Confining the equilibrium size of ¹A₁g in two electrons on eight charges 1/3 (regular octagon)

Two electrons move in the continuum around fixed point charges: X(1), X(2), X(3), X(4), X(5), X(6), X(7) and X(8) go round a regular octagon of side R. In atomic units Ĥ = h₁ + h₂ + 1/r₁₂ + C/R, with h = −∇²/2 − (1/3)/r_X(1) − (1/3)/r_X(2) − (1/3)/r_X(3) − (1/3)/r_X(4) − (1/3)/r_X(5) − (1/3)/r_X(6) − (1/3)/r_X(7) − (1/3)/r_X(8). Here C/R is the centres' exact repulsion, so C is 8·(1/9)/1 + 8·(1/9)/1.848 + 8·(1/9)/2.414 + 4·(1/9)/2.613 ≈ 1.908. The point group is D8h, with X(1) at (1.31, 0, 0)R and the others placed by symmetry. E(R) is the lowest level in ¹A₁g (totally symmetric). Where is its minimum, with the shape held fixed?

Bounds are rounded outwards (lower ones down, upper ones up), C is rounded down in the bound for small R, and each chord's constant term comes from its rounded slope. Gaps and percentages come from the printed numbers, and the gaps are rounded up.

At each size, h is replaced by certified lower bounds on its levels, and 1/r₁₂ by the smaller (Q r₁₂ Q)⁻¹ on a set Q of orbital pairs. That is Bazley's lower bound on E, and it also gives a ρ below the next level. A normalized ψ of K correlated Gaussians gives the upper bound λ, with residual r = (Ĥ − λ)ψ. For a shift c that makes Ĥ + c positive, (Ĥ − E)(Ĥ − ρ)/(Ĥ + c) ≥ 0. This weighted form of Temple's inequality puts E within the gap μ(ρ + c)/(ρ − λ) of λ, for a certified μ ≥ ⟨r|(Ĥ + c)⁻¹|r⟩, rounded up far enough to cover the rounding of λ. An uncertified scan with a small basis locates the well and guides the choice of sizes. At R = 1.99, where ρ = −0.136 and c = 1.022:

K | λ | weighted gap
8 | −0.34618 | 0.00118·0.886/0.21018 ≤ 0.00498
16 | −0.346537 | 0.000162·0.886/0.210537 ≤ 0.000682
32 | −0.3465842 | 2.35×10⁻⁵·0.886/0.2105842 ≤ 0.0000989
64 | −0.34659179 | 1.80×10⁻⁶·0.886/0.21059179 ≤ 0.00000758

The well's lowest upper bound is U = −0.34659179, at R = 1.99. Other sizes, each with its own c, can do with fewer Gaussians where they lie well above that:

R | Bazley | ρ | K | λ | weighted gap | best lower bound L | seconds
0.9 | −0.1447 | 0.447 | 8 | −0.12806 | 0.00112·2.347/0.57506 ≤ 0.00458 | −0.13264 | 15
1.65 | −0.3449 | −0.036 | 16 | −0.338903 | 0.000144·1.238/0.302903 ≤ 0.000589 | −0.339492 | 14
1.92 | −0.3499 | −0.127 | 64 | −0.34634076 | 1.69×10⁻⁶·1.07/0.21934076 ≤ 0.00000825 | −0.34634901 | 70
1.973 | −0.3499 | −0.133 | 64 | −0.34657711 | 1.82×10⁻⁶·0.88/0.21357711 ≤ 0.00000750 | −0.34658461 | 84
1.99 | −0.3498 | −0.136 | 64 | −0.34659179 | 1.80×10⁻⁶·0.886/0.21059179 ≤ 0.00000758 | −0.34659937 | 78
2.008 | −0.3496 | −0.137 | 64 | −0.34657741 | 1.77×10⁻⁶·0.873/0.20957741 ≤ 0.00000738 | −0.34658479 | 93
2.06 | −0.3495 | −0.144 | 64 | −0.34637558 | 1.87×10⁻⁶·0.85/0.20237558 ≤ 0.00000786 | −0.34638344 | 87
2.35 | −0.3444 | −0.131 | 32 | −0.3420083 | 2.42×10⁻⁵·0.797/0.2110083 ≤ 0.0000915 | −0.3420998 | 28
4 | −0.2923 | −0.201 | 8 | −0.29132 | 0.000871·0.562/0.09032 ≤ 0.00542 | −0.2923 | 12
8.5 | −0.2037 | −0.177 | 8 | −0.20294 | 0.000778·0.619/0.02594 ≤ 0.01857 | −0.2037 | 18
18 | −0.1557 | −0.156 | 8 | −0.145 | no bound | −0.1557 | 19

Scaling lengths by R turns R²Ĥ into a kinetic energy plus R times a fixed potential, so R²E is concave and lies above its chords. Between sizes a and b, R²(E − U) is therefore at least its own chord less |U|(R − a)(b − R). Give each size with L > U the reach w = R√((L − U)/|U|), rounded down. By Cauchy–Schwarz, E stays above U between two sizes whose reaches add up to more than the step between them:

R | L − U | w | w + next w, against the step
0.9 | 0.21395179 | 0.707 | 0.943 > 0.75
1.65 | 0.00709979 | 0.236 | 0.2868 > 0.27
1.92 | 0.00024278 | 0.0508 | 0.05978 > 0.053
1.973 | 0.00000718 | 0.00898 | —
1.99 | −0.00000758 | no reach | —
2.008 | 0.00000700 | 0.00902 | 0.05952 > 0.052
2.06 | 0.00020835 | 0.0505 | 0.3175 > 0.29
2.35 | 0.00449199 | 0.267 | 1.847 > 1.65
4 | 0.05429179 | 1.58 | 7.03 > 4.5
8.5 | 0.14289179 | 5.45 | 18.75 > 9.5
18 | 0.19089179 | 13.3 | —

For small R, uniting the centres and dropping the electrons' repulsion (1s², charge 8/3) gives E ≥ −64/9 + 1.9082/R, which is at least 2.42 up to R = 0.2. Its reach there is 0.565, and 1.272 > 0.7 joins it to R = 0.9. For large R, the lowest level of h is above −0.1377 at R = 18 and never falls on stretching (Lieb and Simon), so from there on E ≥ −0.2754 > U. Over all R, then, E is lowest between R = 1.973 and 2.008 (±0.88%). The chords there, rounded down to R²E ≥ 1.36756852 − 1.37695311R and 1.37848407 − 1.38243831R, keep E above −0.3466006 and −0.3466010, so that minimum is in [−0.3466010, −0.34659179]. The minimum is between 0.23548067 and 0.2354899 below separated centres with one 1s electron on a charge 1/3 and one 1s electron on another charge 1/3 (−1/18 − 1/18 = −1/9), a depth known to ±0.0020%. Other ways of breaking up, or of changing shape, may lie lower. Bazley's bounds alone first exceed U at R = 1.65 and 2.35, going outwards.